Carrying a lower bound's operators from one geometry to the next: 7 electrons in 6 orbitals of H₃C···H···CN with H1 1.09 Å from C2 and 2.35 Å from C6

The reacting complex H₃C···H···CN, with H1 1.09 Å from C2 and 2.35 Å from C6, in a straight line. Bond lengths in Å: C6–N 1.14. We keep 7 electrons in 6 localized ROHF/cc-pVDZ orbitals of the doublet, and freeze the other 16. Filled in the mean field: 1 = σ(H1–C2), 2 = sp(N), 3 = π(C6–N). Half filled: 4 = sp(C6). Empty: 5 = π*(C6–N), 6 = σ*(H1–C2).

Let a_p and b_p remove an up and a down electron from orbital p, and E_pq = a_p†a_q + b_p†b_q. Then H = Σ h_pq E_pq + ½ Σ (pq|rs) (E_pq E_rs − δ_qr E_ps) is defined by these rounded integrals, with h_pq = h_qp and (pq|rs) = (qp|rs) = (rs|pq). Any others are set to zero. That can drop small repulsion integrals, apart from their mean field, which we add to h. With that and the rounding, this H is only a model of the active space. Energies are in millihartree.
h11 = −2175, h22 = −2913, h33 = −2728, h44 = −2556, h55 = −2379, h66 = −1303, h12 = 5, h14 = −66, h16 = −129, h24 = −3, h26 = −4, h35 = 176, h46 = 59
(11|11) = 680, (11|22) = 131, (11|33) = 163, (11|44) = 239, (11|55) = 174, (11|66) = 629, (22|22) = 743, (22|33) = 486, (22|44) = 314, (22|55) = 501, (22|66) = 132, (33|33) = 540, (33|44) = 429, (33|55) = 532, (33|66) = 165, (44|44) = 648, (44|55) = 477, (44|66) = 245, (55|55) = 558, (55|66) = 177, (66|66) = 633
(14|14) = 10, (16|16) = 152, (23|23) = 43, (24|24) = 29, (25|25) = 63, (34|34) = 22, (35|35) = 153, (45|45) = 45, (46|46) = 9
(11|12) = 7, (11|14) = −47, (11|16) = 15, (11|24) = −20, (11|35) = 29, (11|46) = 19, (22|14) = 14, (22|16) = 14, (22|24) = 85, (22|35) = −165, (22|46) = −16, (33|14) = 22, (33|16) = 21, (33|24) = 8, (33|35) = −39, (33|46) = −28, (44|12) = −7, (44|14) = 40, (44|16) = 40, (44|24) = −59, (44|26) = 7, (44|35) = 103, (44|46) = −46, (55|12) = −4, (55|14) = 26, (55|16) = 24, (55|35) = −22, (55|46) = −32, (66|12) = 6, (66|14) = −39, (66|16) = 12, (66|24) = −21, (66|35) = 30, (66|46) = 20
(14|16) = 11, (14|24) = −5, (14|35) = 8, (14|46) = −6, (15|45) = 4, (16|24) = −5, (16|35) = 7, (16|46) = −15, (23|25) = −46, (23|45) = −7, (24|35) = −49, (24|46) = 5, (25|34) = −11, (25|45) = −12, (34|45) = 27, (35|46) = −11, (45|56) = −5

E₀ is the lowest energy of this finite-basis H for 7 electrons with total spin 1/2. ⟨H⟩ is linear in the moments γ_pq = ⟨E_pq⟩ and Γ(pq|rs) = ⟨E_pq E_rs⟩ − δ_qr γ_ps, the spin-free one- and two-electron reduced density matrices (RDMs). As H is real, we can take the state to be real, with γ_pq = γ_qp and Γ(pq|rs) = Γ(rs|pq) = Γ(qp|sr). Minimizing ⟨H⟩ over all values of the moments that meet a chosen set of necessary conditions is a semidefinite program, and gives a lower bound (the variational 2-RDM method, or bootstrap).

Our operators are the excitations E_pq, the triplet excitations M_pq = √6 b_p†a_q, the singlet pairs S_pq = b_q a_p + b_p a_q, the triplet pairs T_pq = √6 a_q a_p, the hole pairs S† and T†, and c_p = √2 a_p and c†. The square roots only clear fractions. Averaging a state over all directions of its spin leaves γ and Γ unchanged, so we always do so, for trial states too. Then γ and Γ determine the averages of our operators' products. Normal ordering gives
⟨E_pq†E_rs⟩ = δ_pr γ_qs + Γ(qp|rs)
⟨M_pq†M_rs⟩ = 3δ_pr γ_qs − Γ(qp|rs) − 2Γ(qs|rp)
⟨S_pq†S_rs⟩ = Γ(pr|qs) + Γ(ps|qr)
⟨T_pq†T_rs⟩ = Γ(pr|qs) − Γ(ps|qr)
For holes, add 2δ_pq w_rs + 2δ_rs w_pq − δ_ps w_rq − δ_rq w_ps to each Γ(pq|rs), where w = δ − γ.

The N-representability conditions that we impose are:
- Sum rules, two for the number of electrons and one for the total spin: Σ γ_pp = 7, Σ_r Γ(pq|rr) = 6γ_pq and Σ Γ(pq|qp) = −12.
- Box bounds: 0 ≤ γ_pp ≤ 2, 0 ≤ Γ(pp|qq) ≤ 4, and any other γ is within ±1 and Γ within ±2.
- ⟨A†A⟩ ≥ 0 for each single operator A above.
- The square O†O has ⟨O†O⟩ ≥ 0 for every real combination O of the operators in a chosen basis, so that their moment matrix ⟨A†B⟩ is positive semidefinite. It has a block for each type of operator, and the constant 1 counts as type E. Complete blocks give the P (S, T), Q (S†, T†) and G (E, M) conditions.

This H is small enough to diagonalize, so we do that first. To make a trial state, we take the main kets of the exact lowest state, and optimize and round their amplitudes. This trial state, which we don't normalize, gives an upper bound. In its kets, pq creates the singlet pair a_p†b_q† + a_q†b_p†, pp creates a_p†b_p†, and a lone p creates a_p†.
ψ = 100|11 22 33 4⟩ − 17|11 22 55 4⟩ − 9|11 22 34 5⟩ − 9|22 33 66 4⟩ − 6|11 35 44 2⟩ + 5|11 33 44 2⟩ − 4|11 22 35 4⟩ − 4|11 33 55 4⟩ − 2|11 25 44 3⟩ − 2|11 33 55 2⟩ + |11 44 55 2⟩ + |22 33 44 6⟩ − |22 33 66 1⟩ + |22 55 66 4⟩
Its energy is U ≈ −11338.428, and its correlation energy, counted from its first ket, is 50. The orbitals hold 1.98, 1.99, 1.93, 1.01, 0.08 and 0.02 electrons, each rounded separately. By the gap we mean U minus the lower bound, and by a gain or loss a rise or fall of the lower bound. We also solve with complete blocks beforehand, and use that bound and E₀ to judge our progress and decide when to stop.

We start from 36 operators, and add 24 by a quick search that, after each solve, takes the candidate with the highest estimated gain per operator. That gives this basis:
Complete blocks: S, T
Block E: E16, E22, E44, E53
Block S†: all but S13†, S15†, S16†, S26†, S36†, S46† and S56†
Block T†: T13†, T15†, T23†, T25†, T34†, T45†
The bound is then −11478.0.

At each step we look for single operators or small groups that would rule out the current minimizer, and shortlist them, mainly by cheap estimates that use ψ. We try each candidate by solving again, and keep the one that raises the bound most per operator. Those that we show or work through are picked afterwards: the winner, and a sample that favours large gains and violations. Choices are made before rounding, and ties or very near ties are broken arbitrarily. Gains, losses and computed bounds follow from the rounded gaps, so a very small gain or loss shows as zero. Moments, matrix entries, weights and other diagnostics are each rounded from unrounded values, so they can disagree in the last digits, or show as zero when small. Numbers are computed in floating point unless they are called proved. Proved bounds are rounded outwards, and the windows between them come from the printed numbers, as do percentages. By the minimizer we mean the optimal moments, taken near their analytic centre if they aren't unique.

In tables, O combines the new operators, and perhaps some already in the basis, so that its square has a negative average at the minimizer.

Steps 1 to 15, showing only what we keep:
step | gap | add | O | ⟨O†O⟩ | in ψ | gain
1 | 139.6 | E35 | E35 + 0.8 E44 − 0.5 E22 + 0.4 E53 | −0.84 | 0.14 | 22.5
2 | 117.1 | S16† | S11† − S16† | −1.0 | 0.03 | 19.1
3 | 98.0 | E24 | E16 − E24 | −0.67 | 0.025 | 15.3
4 | 82.7 | E11 | E35 + 0.8 E11 − 0.7 E22 + 0.3 E53 | −0.57 | 0.10 | 10.1
5 | 72.6 | E41 | E22 − 0.8 E11 − 0.8 E41 | −0.87 | 0.82 | 11.1
6 | 61.5 | E46 | E46 − 0.4 E41 − 0.3 E53 | −0.18 | 0.34 | 8.4
7 | 53.1 | E66 | E35 + 0.8 E66 − 0.5 E24 + 0.3 E53 | −0.15 | 0.055 | 8.6
8 | 44.5 | 1 | E46 + 0.6 E11 − 1.2 | −0.14 | 0.017 | 12.3
9 | 32.2 | E14 | E14 + E24 | −1.8 | 0.02 | 5.7
10 | 26.46 | E42 | E16 − 0.4 E42 | −0.13 | 0.17 | 5.68
11 | 20.78 | E61 | E16 − 0.1 E42 + 0.1 E61 | −0.013 | 0.011 | 2.71
12 | 18.07 | E26 | E26 + 0.8 E44 − 0.4 E22 | −0.33 | 0.012 | 1.69
13 | 16.38 | E64 | E14 + 0.9 E35 − 0.3 E64 + 0.2 E53 | −0.044 | 0.11 | 1.70
14 | 14.68 | E33 | E16 + 0.4 E22 − 0.4 E33 + 0.1 E61 | −0.036 | 0.022 | 0.53
15 | 14.15 | S46† | S33† + 0.2 S46† + 0.2 S55† | −0.037 | 0.045 | 0.47

With 15 operators added, the gap is 13.68. We stop here, and accept this gap against the 6.61 that complete blocks would leave. We try removing each operator in turn, and drop 19 that add little. We keep these, with a gap of 14.30:
Block E: 1, E11, E14, E16, E22, E24, E26, E33, E35, E41, E42, E44, E46, E53, E61, E64, E66
Block S: all but S12, S13, S16, S23, S26, S35 and S36
Block S†: all but S13†, S15†, S16†, S26†, S36† and S56†
Block T: T16, T24, T26, T35, T46
Block T†: T15†, T23†, T25†, T34†, T45†

The dual solution is a certificate: it writes ⟨H⟩ as the bound plus nonnegative terms, such as weighted squares. A term's slack is its value in ψ, so the slacks add up to the gap and show where the bound, or ψ, falls short. In a tight certificate, an operator's square can therefore have a large weight only if the operator nearly annihilates ψ. A certificate's split into squares isn't unique, so squares that we quote in different places can come from different splits.

The sum-of-squares certificate for the conditions that we chose, rounded to rational numbers and verified in exact arithmetic, proves E₀ ≥ −11352.74. These are some of its main squares:
weight | operator | slack
378 | E66 + 0.92 E11 + 0.24 E44 − 2.55 + … | 0.4
204 | E35 + 0.34 E44 − 0.31 E24 + 0.21 E53 + … | 1.3
155 | S11† − 0.13 S14† + 0.1 S66† + … | 0.3
53 | S55 + 0.19 S33 + 0.17 S44 − 0.11 S24 + … | 0.9
The sum E11 + E66 counts the electrons in σ(H1–C2) and σ*(H1–C2) together, and that number fluctuates much less than its parts: its variance is 0.00019 in ψ, against 0.031 for E66 alone.
To see why E35 and E53 go together, note that E35|11 22 55 4⟩ = E53|11 22 33 4⟩. These kets have amplitudes −17 and 100 in ψ, so they cancel in E35 + 0.17 E53. Its square averages to 0.011 in ψ, against 0.064 for E35 alone.
Note that S11†|22 33 66 4⟩ = S66†|11 22 33 4⟩. These kets have amplitudes −9 and 100 in ψ, so they cancel in S11† + 0.09 S66†. Its square averages to 0.0012 in ψ, against 0.031 for S11† alone.

With the trial state, we have proved −11352.74 ≤ E₀ ≤ −11338.42, a window of 14.32, or 29% of ψ's correlation energy. Our earlier diagonalization gave E₀ ≈ −11339.36, so the lower bound is off by 13.38 and the upper by 0.94.

The next geometry: 7 electrons in 6 orbitals of H₃C···H···CN with H1 1.12 Å from C2 and 1.76 Å from C6. We number each geometry's orbitals to match the last as well as we can, by their names, integrals and mean-field density, and carry each operator over by those numbers. H now has these integrals:
h11 = −2407, h22 = −2945, h33 = −2791, h44 = −2614, h55 = −2460, h66 = −1473, h12 = 37, h14 = −199, h16 = −159, h24 = 2, h26 = −12, h35 = 146, h46 = 145
(11|11) = 633, (11|22) = 161, (11|33) = 211, (11|44) = 359, (11|55) = 230, (11|66) = 613, (22|22) = 745, (22|33) = 485, (22|44) = 298, (22|55) = 501, (22|66) = 158, (33|33) = 538, (33|44) = 410, (33|55) = 532, (33|66) = 208, (44|44) = 590, (44|55) = 455, (44|66) = 354, (55|55) = 558, (55|66) = 228, (66|66) = 638
(14|14) = 65, (16|16) = 143, (23|23) = 42, (24|24) = 24, (25|25) = 63, (34|34) = 21, (35|35) = 152, (45|45) = 42, (46|46) = 40
(11|12) = 13, (11|14) = −82, (11|16) = 47, (11|24) = −33, (11|35) = 47, (11|46) = 27, (22|14) = 37, (22|16) = 12, (22|24) = 81, (22|35) = −166, (22|46) = −32, (33|12) = −10, (33|14) = 61, (33|16) = 18, (33|24) = 10, (33|35) = −39, (33|46) = −55, (44|12) = −13, (44|14) = 86, (44|16) = 32, (44|24) = −48, (44|26) = 12, (44|35) = 97, (44|46) = −77, (55|12) = −12, (55|14) = 72, (55|16) = 21, (55|35) = −22, (55|46) = −65, (66|12) = 12, (66|14) = −78, (66|16) = 38, (66|24) = −32, (66|35) = 47, (66|46) = 34
(12|14) = −10, (13|45) = 8, (14|16) = 23, (14|24) = −8, (14|35) = 22, (14|46) = −39, (15|34) = 8, (15|45) = 12, (16|46) = −37, (23|25) = −46, (24|35) = −44, (25|34) = −10, (25|45) = −12, (34|45) = 25, (35|46) = −22, (45|56) = −10

As before, we first diagonalize H, solve with complete blocks, and make a trial state:
ψ = 100|11 22 33 4⟩ − 17|11 22 55 4⟩ − 8|11 22 34 5⟩ − 8|22 33 66 4⟩ + 5|11 33 44 2⟩ − 5|11 35 44 2⟩ − 4|11 33 55 4⟩ + 4|14 22 33 6⟩ − 3|11 22 35 4⟩ − 2|11 33 55 2⟩ − 2|13 22 44 5⟩ + 2|16 22 33 4⟩ + 2|22 33 44 6⟩ − 2|22 33 66 1⟩ + |11 22 35 6⟩ − |11 25 44 3⟩ + |22 55 66 4⟩
Its energy is U ≈ −11666.914, and its correlation energy, counted from its first ket, is 51. The orbitals hold 1.98, 1.99, 1.93, 1.01, 0.07 and 0.02 electrons.

With the same 56 operators, the bound is −11731.3 and the gap is 64.4. This is what removing some of them would lose, for the last H and for this one:
operator | loss before | loss now
1 | 57.8 | 141.2
E61 | 2.94 | 6.7
S44 | 4.49 | 3.9
S55 | 13.32 | 18.3
S12† | 36.0 | 130.7
S23† | 59.7 | 50.8
S24† | 93.9 | 62.8

Step 1. The gap is 64.4. We try 28 candidates, and show 8.
Terms with most slack, taking at most one from each block: 16(2 + Γ(15|34)) has 32; the square of E46 − 0.96 E11 − 0.73 E66 + 2.26 + … with weight 22 has 10.
(a) The minimizer has Γ(15|34) = −2 (−0.02 in ψ; coefficient 16 in ⟨H⟩, counting every term with this moment), Γ(11|33) = 3.76, Γ(13|31) = −1.88, Γ(14|35) = −0.13, Γ(44|55) = 0.09 and Γ(45|54) = −0.05. For O = S45 + 0.7 S13,
⟨O†O⟩ = [Γ(44|55) + Γ(45|54)] + 0.49[Γ(11|33) + Γ(13|31)] + 1.4[Γ(14|35) + Γ(15|34)] = 0.04 + 0.92 − 2.98 = −2.02, against 0.93 in ψ.
Adding S13 would constrain Γ(15|34), whose box-bound term has slack 32. It gains 28.9.
(b) The minimizer has Γ(15|34) = −2 (−0.02 in ψ; coefficient 16 in ⟨H⟩). For A = S13† and B = S45†,
⟨A†A⟩ = 2 − γ11 − γ33 + Γ(11|33) + Γ(13|31) = 0
⟨A†B⟩ = Γ(14|35) + Γ(15|34) = −2.13, ⟨B†B⟩ = 2 − γ44 − γ55 + Γ(44|55) + Γ(45|54) = 0.92
So O = A + 0.8B has ⟨O†O⟩ = −2.8, against 0.56 in ψ.
Adding S13† would constrain Γ(15|34), whose box-bound term has slack 32. It gains 32.5.
(c) The minimizer has Γ(12|22) = −0.93 (0.00 in ψ; coefficient 0 in ⟨H⟩), γ12 = −0.93 (0.00 in ψ; coefficient 74 in ⟨H⟩), γ11 = 1.97, γ22 = 1.98, Γ(12|21) = −1.97 and Γ(22|22) = 1.98. For O = E21 + 0.4 E22,
⟨O†O⟩ = [γ11 + Γ(12|21)] + 0.16[γ22 + Γ(22|22)] + 0.8[γ12 + Γ(12|22)] = 0.00 + 0.63 − 1.49 = −0.86, against 0.65 in ψ.
Adding E21 gains 8.2.
Gains from other candidates: E15 and E43 → 30.8; M14, M24 and M53 → 37.0; S12 → 0.3; S15† → 7.9; T13† → 24.0.
We keep S13†, which puts a singlet pair into σ(H1–C2) and π(C6–N). Since S13† puts an electron into the nearly full σ(H1–C2), it nearly annihilates ψ, and its square averages to only 0.0017 there. The new certificate has S13† in the square of S13† + 0.16 S45†, with weight 51, and its cross terms with S13† supply all of the coefficient 16 of Γ(15|34) in ⟨H⟩.

If a square averages to −v at the minimizer, forcing it up to zero should raise the bound by about kv²/2, where k is its stiffness. A new operator often gains more than that, since it allows other squares too. One extra solve gives the stiffness of every square: 1/k = gᵀ(∇²Φ)⁻¹g, where g is the gradient of that average with respect to the independent moments, and Φ = −μ Σ log det is the interior-point solver's barrier, summed over the blocks and scalar inequalities, at the central path's point with μ = gap/200. These estimates can be a poor guide, so we leave them out at steps where box bounds account for much of the gap, and out of a step's table, or its set of worked examples, if that has an estimate far above the gap.

Step 2. The gap is 31.9. We try 26 candidates, and show 6.
Slack in each block or other part of the certificate, leaving out any that rounds to zero: single operators 2.5, E 13.5, S 4.6, S† 6.6, T 3.9, T† 0.8.
Terms with most slack: the square of E46 − 0.89 E11 − 0.68 E66 + 2.4 + … with weight 23 has 9; the square of T35 + 0.11 T24 + … with weight 44 has 3.1.
add | lowest eigenvector of the enlarged matrix | eigenvalue −v | eigenvector's square in ψ | k | kv²/2 | gain
E12 | 0.8 E12 + 0.4 E11 − 0.3 E22 + 0.2 E44 + … | −1.0 | 0.32 | 3.1 | 1.6 | 7.5
E21 | 0.8 E21 + 0.4 E22 − 0.3 E11 + 0.2 E44 + … | −1.0 | 0.32 | 6.9 | 3.5 | 7.1
M11, M21 | 0.7 M11 − 0.7 M21 | −2.8 | 0.02 | 5.0 | 20 | 6.7
S15† | 0.7 S15† − 0.7 S25† + 0.06 S45† + 0.04 S34† + … | −0.84 | 0.008 | 30 | 11 | 7.2
T13† | 0.7 T13† − 0.7 T23† − 0.03 T34† + 0.03 T45† + … | −1.1 | <0.01 | 21 | 13 | 7.4
T16†, T26† | 0.7 T16† − 0.7 T26† | −2.7 | 0.02 | 4.9 | 18 | 6.6
We keep E12, which moves an electron from sp(N) to σ(H1–C2). Since E12 puts an electron into the nearly full σ(H1–C2), it nearly annihilates ψ, and its square averages to only 0.016 there. The new certificate has E12 in the square of E11 + 0.98 E12 − 0.13 E33 − 1.78 + …, with weight 18, and its cross terms with E12 supply −4.7 of the coefficient −20 of Γ(12|33) in ⟨H⟩.

Steps 3 to 5, showing only what we keep:
step | gap | add | O | ⟨O†O⟩ | in ψ | gain
3 | 24.40 | T24†, T35† | T24† + T35† | −0.60 | 0.037 | 2.37
4 | 22.03 | S15† | S15† + 0.8 S34† | −0.061 | 0.040 | 0.87
5 | 21.16 | T13† | T13† − 0.9 T25† | −0.13 | 0.012 | 0.39

Step 6. The gap is 20.77. We try 46 candidates, and show 7.
Terms with most slack: the square of S45 + 0.14 S34 − 0.13 S25 − 0.1 S56 + … with weight 90 has 2.5; the square of E35 − 0.79 E46 + 0.54 E44 + 0.48 E16 + … with weight 108 has 2.4; the square of S34† − 0.22 S25† + 0.17 S45† + 0.13 S23† + … with weight 69 has 1.7.
Gains from some candidates: E36 and E54 → 0.35; M11 and M46 → 0.26; M33 and M55 → 0.27; S13 → 0.29; S35 → 0.22; S26† → 0.27; T14† and T46† → 0.23.
A larger group can help where its members can't. So when progress is slow, we may also add many of a block's operators at once, and repeatedly drop those that the certificate needs least. Of the groups along the way that are small enough for one step (never over 14) and keep over 15% of the gain that the pruning starts with, we take the one that gains most per operator. Blocks that are hardly violated or lack fewer than four operators are left out. A dash means that the operators added gain too little to be worth pruning, or that pruning left no such group.
block | lowest eigenvalue if complete | missing operators | gain from all | group left by pruning | its gain | per operator
E | −0.10 | 19 | 3.28 | – | – | –
M | −0.14 | 36 | 8.87 | M16, M44, M61 | 3.21 | 1.07
S | −0.12 | 7 | 0.81 | S13, S16, S23, S35 | 0.78 | 0.20
S† | −0.059 | 4 | 0.53 | – | – | –
T | −0.0059 | 10 | 0.05 | – | – | –
T† | −0.060 | 7 | 0.78 | T14†, T16† | 0.45 | 0.23
We keep M16, M44 and M61.

With 9 operators added, the gap is 17.56. We stop here, and accept this gap against the 9.21 that complete blocks would leave. We try removing each operator in turn, and drop S11, T24, T26 and T35, which add little. The gap is then 17.91.

The sum-of-squares certificate for the conditions that we chose, rounded to rational numbers and verified in exact arithmetic, proves E₀ ≥ −11684.83. These are some of its main squares:
weight | operator | slack
422 | E66 + 0.94 E11 + 0.33 E44 − 2.61 + … | 0.5
185 | E35 + 0.3 E44 − 0.3 E24 − 0.22 E22 + … | 1.8
125 | M16 − 0.1 M61 + 0.07 M44 | 1.1
64 | S55 + 0.19 S33 + 0.13 S44 − 0.09 S24 + … | 0.9
The sum E11 + E66 counts the electrons in σ(H1–C2) and σ*(H1–C2) together, and that number fluctuates much less than its parts: its variance is 0.0017 in ψ, against 0.029 for E66 alone.

With the trial state, we have proved −11684.83 ≤ E₀ ≤ −11666.91, a window of 17.92, or 35% of ψ's correlation energy. Our earlier diagonalization gave E₀ ≈ −11668.08, so the lower bound is off by 16.75 and the upper by 1.17.

The next geometry: 7 electrons in 6 orbitals of H₃C···H···CN with H1 1.31 Å from C2 and 1.29 Å from C6. The orbitals are now 1 = σ(H1–C6), 2 = sp(N), 3 = π(C6–N), 4 = sp(C2) − sp(C6), 5 = π*(C6–N), 6 = σ*(C2–H1–C6). H now has these integrals:
h11 = −2842, h22 = −2934, h33 = −2834, h44 = −2115, h55 = −2526, h66 = −1756, h12 = 44, h14 = 258, h16 = −37, h24 = 29, h26 = 10, h35 = 105, h46 = 380
(11|11) = 599, (11|22) = 226, (11|33) = 336, (11|44) = 438, (11|55) = 380, (11|66) = 577, (22|22) = 759, (22|33) = 481, (22|44) = 189, (22|55) = 500, (22|66) = 205, (33|33) = 531, (33|44) = 256, (33|55) = 528, (33|66) = 297, (44|44) = 489, (44|55) = 280, (44|66) = 487, (55|55) = 558, (55|66) = 333, (66|66) = 635
(13|13) = 15, (14|14) = 109, (15|15) = 30, (16|16) = 119, (23|23) = 39, (25|25) = 57, (35|35) = 151, (45|45) = 15, (46|46) = 104, (56|56) = 14
(11|14) = −55, (11|16) = −52, (11|24) = 18, (11|26) = −16, (11|35) = 98, (11|46) = −90, (22|14) = −48, (22|16) = 22, (22|24) = −46, (22|26) = 21, (22|35) = −168, (22|46) = −46, (33|12) = −11, (33|14) = −86, (33|16) = 43, (33|24) = −16, (33|35) = −40, (33|46) = −80, (44|14) = 55, (44|24) = 22, (44|35) = 56, (44|46) = 39, (55|12) = −12, (55|14) = −101, (55|16) = 50, (55|24) = −15, (55|35) = −24, (55|46) = −94, (66|14) = 15, (66|16) = −90, (66|24) = 23, (66|26) = −15, (66|35) = 83, (66|46) = −42
(12|14) = 10, (13|15) = 20, (13|34) = −10, (13|45) = −14, (13|56) = 12, (14|16) = −51, (14|35) = −32, (14|46) = 79, (15|25) = −12, (15|34) = −14, (15|36) = 12, (15|45) = −21, (15|56) = 18, (16|35) = 18, (23|25) = −44, (24|35) = 18, (26|35) = −12, (34|45) = 10, (35|46) = −30, (45|56) = −14

As before, we first diagonalize H, solve with complete blocks, and make a trial state:
ψ = 100|11 22 33 4⟩ − 17|11 22 55 4⟩ + 8|22 33 46 1⟩ − 6|22 33 66 4⟩ − 4|11 33 55 4⟩ − 4|22 33 44 1⟩ − 3|11 22 34 5⟩ + 3|13 22 44 5⟩ + 3|16 22 33 4⟩ − 3|22 33 44 6⟩ + 2|11 22 35 6⟩ + |11 26 35 4⟩ + |11 35 44 2⟩ + |13 22 56 4⟩ − |22 33 55 4⟩ − |22 46 55 1⟩ + |22 55 66 4⟩
Its energy is U ≈ −11774.645, and its correlation energy, counted from its first ket, is 50. The orbitals hold 1.98, 2.00, 1.94, 1.00, 0.06 and 0.02 electrons.

With the same 61 operators, the bound is −12067.9 and the gap is 293.3. This is what removing some of them would lose, for the last H and for this one:
operator | loss before | loss now
E14 | 92.6 | 193
E44 | 76.2 | 102
M16 | 3.91 | 2.6
S15† | 0.84 | 7
S44† | 116.8 | 51
T25† | 2.21 | 1.0

Step 1. The gap is 293.3. We try 30 candidates, and show 9.
Slack by part: box bounds 263, single operators 5, E 8, M 1, S 3, S† 12, T 1.
Terms with most slack: 36(2 + Γ(15|65)) has 72; 24(2 + Γ(15|63)) has 48.
The off-diagonal moments that lower the minimizer's energy most, relative to ψ, are Γ(15|65) = −2 (0.00 in ψ; coefficient 36 in ⟨H⟩), Γ(15|63) = −2 (0.00 in ψ; coefficient 24 in ⟨H⟩) and Γ(13|65) = −2 (0.00 in ψ; coefficient 24 in ⟨H⟩).
add | O | ⟨O†O⟩ | in ψ | gain
E13, E15, E56 | E56 + 0.7 E13 + 0.7 E15 | −5.6 | 0.03 | 120.0
M13, M56 | M13 − M56 | −12 | 0.1 | 71.4
M15, M36 | M15 − M36 | −12 | <0.1 | 71.2
M35 | M16 − M35 | −7.6 | 0.17 | 79.2
S13 | S56 + 0.6 S13 | −1.8 | 0.65 | 45.8
S16 | S16 + S55 | −7.8 | 0.12 | 72.4
S36 | S15 + S36 | −3.9 | 0.06 | 47.5
S16† | S16† + S35† | −8.0 | 0.01 | 166.7
T36† | T15† + T36† | −3.7 | 0.20 | 44.9
We keep S16†, which puts a singlet pair into σ(H1–C6) and σ*(C2–H1–C6). Note that S16†|22 33 44 1⟩ = S46†|11 22 33 4⟩. These kets have amplitudes −4 and 100 in ψ, so they cancel in S16† + 0.04 S46†. Its square averages to 0.0030 in ψ, against 0.0049 for S16† alone. The new certificate has S16† in the square of S16† + 0.24 S44† + 0.19 S11† + 0.08 S55† + 0.05 S46† + …, with weight 120, and its cross terms with S16† supply all of the coefficient 36 of Γ(15|65) in ⟨H⟩.

Step 2. The gap is 126.6. We try 29 candidates, and show 8.
Terms with most slack: 24(2 + Γ(13|56)) has 48; 24(2 + Γ(15|36)) has 48.
(a) The minimizer has Γ(13|56) = −2 (−0.01 in ψ; coefficient 24 in ⟨H⟩), Γ(11|55) = 0.12, Γ(15|51) = −0.08, Γ(16|53) = 0.01, Γ(33|66) = 0.03 and Γ(36|63) = −0.03. For O = S15 + S36,
⟨O†O⟩ = [Γ(11|55) + Γ(15|51)] + [Γ(33|66) + Γ(36|63)] + 2[Γ(13|56) + Γ(16|53)] = 0.04 + 0.00 − 3.98 = −3.94, against 0.06 in ψ.
Adding S36 would constrain Γ(13|56), whose box-bound term has slack 48. It gains 47.5.
(b) The minimizer has Γ(13|56) = −2 (−0.01 in ψ; coefficient 24 in ⟨H⟩). For A = S15† and B = S36†,
⟨A†A⟩ = 2 − γ11 − γ55 + Γ(11|55) + Γ(15|51) = 0.00
⟨A†B⟩ = Γ(13|56) + Γ(16|53) = −1.99, ⟨B†B⟩ = 2 − γ33 − γ66 + Γ(33|66) + Γ(36|63) = 0.05
So O = A + B has ⟨O†O⟩ = −3.9, against 0.06 in ψ.
Adding S36† would constrain Γ(13|56), whose box-bound term has slack 48. It gains 47.4.
(c) The minimizer has γ55 = 0.08, γ66 = 0.03, Γ(11|66) = 0.00, Γ(16|61) = 0.00, Γ(33|55) = 0.01 and Γ(35|53) = 0.01. For O = M16 − M35,
⟨O†O⟩ = [3γ66 − 2Γ(11|66) − Γ(16|61)] + [3γ55 − 2Γ(33|55) − Γ(35|53)] + 2[2Γ(13|56) + Γ(16|53)] = 0.09 + 0.21 − 7.98 = −7.68, against 0.17 in ψ.
Adding M35 would constrain Γ(13|56) and Γ(15|36), whose box-bound terms have slack 48 + 48 = 96. It gains 79.7.
Gains from other candidates: M21 → 0.1; M31 and M56 → 45.1; M53 → 42.8; S56† → 45.9; T36† → 44.6.
We keep M35, which moves an electron from π*(C6–N) to π(C6–N) and flips its spin.

Step 3. The gap is 46.9. We try 30 candidates, and show 8.
Slack by part: single operators 3.9, E 9.4, M 14.2, S 3.1, S† 14.9, T 1.3, T† 0.1.
(a) The minimizer has Γ(24|66) = −0.018 (0.000 in ψ; coefficient 46 in ⟨H⟩) and Γ(12|66) = 0.019 (0.000 in ψ; coefficient 0 in ⟨H⟩). For A = T46, B = T16 and C = T26,
⟨A†A⟩ = Γ(44|66) − Γ(46|64) = 0.006
⟨A†B⟩ = Γ(14|66) − Γ(16|64) = 0.003, ⟨B†B⟩ = Γ(11|66) − Γ(16|61) = 0.001
⟨A†C⟩ = Γ(24|66) − Γ(26|64) = −0.031, ⟨B†C⟩ = Γ(12|66) − Γ(16|62) = 0.022, ⟨C†C⟩ = Γ(22|66) − Γ(26|62) = 0.04
So O = A − 0.9B + 0.8C has ⟨O†O⟩ = −0.054, against 0.055 in ψ.
Adding T26 would give the enlarged matrix the lowest eigenvalue −0.021, whose eigenvector's square has stiffness 900, which suggests a gain of 0.2. It gains 0.7.
(b) The minimizer has Γ(15|36) = −0.68 (−0.02 in ψ; coefficient 24 in ⟨H⟩) and Γ(11|33) = 3.70 (3.84 in ψ). For A = S13† and B = S56†,
⟨A†A⟩ = 2 − γ11 − γ33 + Γ(11|33) + Γ(13|31) = 0.03
⟨A†B⟩ = Γ(15|36) + Γ(16|35) = −0.71, ⟨B†B⟩ = 2 − γ55 − γ66 + Γ(55|66) + Γ(56|65) = 1.87
So O = A + 0.3B has ⟨O†O⟩ = −0.23, against 0.15 in ψ.
Adding S56† would give eigenvalue −0.26 and stiffness 3.2, so we expect 0.1. It gains 13.5.
(c) The minimizer has Γ(15|36) = −0.68 (−0.02 in ψ; coefficient 24 in ⟨H⟩), γ33 = 1.88, γ66 = 0.030, Γ(11|66) = 0.00, Γ(16|35) = −0.03, Γ(16|61) = 0.00, Γ(33|55) = 0.01 and Γ(35|53) = 0.01. For O = M16 − 0.2 M53,
⟨O†O⟩ = [3γ66 − 2Γ(11|66) − Γ(16|61)] + 0.04[3γ33 − 2Γ(33|55) − Γ(35|53)] + 0.4[2Γ(15|36) + Γ(16|35)] = 0.09 + 0.22 − 0.56 = −0.25, against 0.25 in ψ.
Adding M53 would give eigenvalue −0.54 and stiffness 120, so we expect 17. It gains 13.7.
Gains from other candidates: E36 and E51 → 11.5; M21 → 0.1; M24 → 0.1; M55 → 0.8; S13 → 12.9.
We keep M53, which moves an electron from π(C6–N) to π*(C6–N) and flips its spin. Note that M35|11 22 55 4⟩ = −M53|11 22 33 4⟩. These kets have amplitudes −17 and 100 in ψ, so they cancel in M35 − 0.17 M53. Its square averages to 0.0065 in ψ, against 0.17 for M35 alone. The new certificate has M53 in the square of M16 + 0.55 M35 − 0.16 M53 − 0.12 M44 + …, with weight 37, and its cross terms with M53 supply 23 of the coefficient 24 of Γ(15|36) in ⟨H⟩.

Step 4. The gap is 33.2. We try 29 candidates, and show 7.
Off the diagonal, the energy is lowered most by γ46 = −0.032 (−0.007 in ψ; coefficient 760 in ⟨H⟩), Γ(11|35) = −0.02 (0.05 in ψ; coefficient 196 in ⟨H⟩), Γ(16|16) = −0.18 (−0.12 in ψ; coefficient 119 in ⟨H⟩) and γ35 = −0.007 (0.025 in ψ; coefficient 210 in ⟨H⟩).
add | eigenvector | −v | in ψ | k | kv²/2 | gain
E15, E56 | 0.7 E56 + 0.7 E15 | −0.10 | 0.010 | 400 | 2.0 | 2.1
E62 | 0.9 E35 + 0.2 E53 − 0.1 E22 − 0.1 E62 + … | −0.021 | 0.021 | 2800 | 0.6 | 2.0
M41 | 0.7 M35 + 0.6 M16 − 0.2 M53 + 0.1 M41 + … | −0.041 | 0.048 | 1100 | 0.9 | 1.9
S12 | S55 + 0.2 S33 − 0.1 S12 − 0.07 S14 + … | −0.039 | 0.051 | 630 | 0.5 | 1.0
S16 | 0.7 S16 + 0.7 S55 + 0.1 S33 + 0.04 S22 + … | −0.19 | 0.005 | 130 | 2.3 | 2.4
S26† | 0.7 S11† − 0.7 S26† + 0.2 S14† − 0.09 S46† + … | −0.19 | 0.023 | 1.7 | <0.1 | 0.9
S36† | 0.6 S36† + 0.5 S15† + 0.5 S25† + 0.4 S34† + … | −0.054 | 0.024 | 0.16 | <0.1 | 1.3
We keep S16, which takes a singlet pair from σ(H1–C6) and σ*(C2–H1–C6). The new certificate has S16 in the square of S16 − 0.1 S66 + 0.07 S46 − 0.06 S44 + …, with weight 200, and its cross terms with S16 supply 26 of the coefficient 30 of Γ(14|66) in ⟨H⟩.

Steps 5 to 8, showing only what we keep:
step | gap | add | O | ⟨O†O⟩ | in ψ | gain
5 | 30.8 | E62 | E35 + 0.2 E53 + 0.1 E42 − 0.1 E62 − 0.1 E64 | −0.016 | 0.028 | 2.0
6 | 28.79 | S11 | S55 + 0.8 S66 + 0.2 S33 + 0.15 S11 | −0.044 | 0.044 | 1.76
7 | 27.03 | M41 | M35 − 0.2 M53 + 0.1 M41 − 0.05 M61 | −0.027 | 0.035 | 2.15
8 | 24.88 | S12 | S55 − 0.2 S12 + 0.2 S33 + 0.07 S11 | −0.027 | 0.10 | 1.48

With 8 operators added, the gap is 23.40. We stop here, and accept this gap against the 11.76 that complete blocks would leave. We try removing each operator in turn, and drop 9 that add little. We keep these, with a gap of 24.57:
Block E: 1, E11, E12, E14, E16, E22, E24, E26, E33, E35, E41, E42, E44, E46, E53, E61, E62, E64, E66
Block M: M16, M35, M41, M44, M53, M61
Block S: all but S13, S23, S24, S25, S26, S35 and S36
Block S†: all but S26†, S36†, S46† and S56†
Block T†: T13†, T15†, T23†, T25†

The sum-of-squares certificate for the conditions that we chose, rounded to rational numbers and verified in exact arithmetic, proves E₀ ≥ −11799.22. These are some of its main squares:
weight | operator | slack
361 | E66 + 0.89 E11 + 0.65 E44 − 2.82 + … | 0.7
202 | M16 − 0.1 M44 − 0.08 M61 + 0.05 M41 + … | 2.0
153 | E35 − 0.24 E22 + 0.21 E53 + 0.48 + … | 2.0
71 | S55 + 0.18 S33 − 0.13 S46 − 0.12 S14 + … | 2.6

With the trial state, we have proved −11799.22 ≤ E₀ ≤ −11774.64, a window of 24.58, or 49% of ψ's correlation energy. Our earlier diagonalization gave E₀ ≈ −11776.49, so the lower bound is off by 22.73 and the upper by 1.85.

Here is a summary, with the gap that each H has if we give it the final basis, or complete blocks:
H1–C2 minus H1–C6 in Å | gap at first | added | dropped | kept | gap then | with the final basis | with complete blocks
−1.26 | 139.6 | 15 | 19 | 56 | 14.30 | 32.8 | 6.61
−0.64 | 64.4 | 9 | 4 | 61 | 17.91 | 61.9 | 9.21
0.02 | 293.3 | 8 | 9 | 60 | 24.57 | 24.57 | 11.76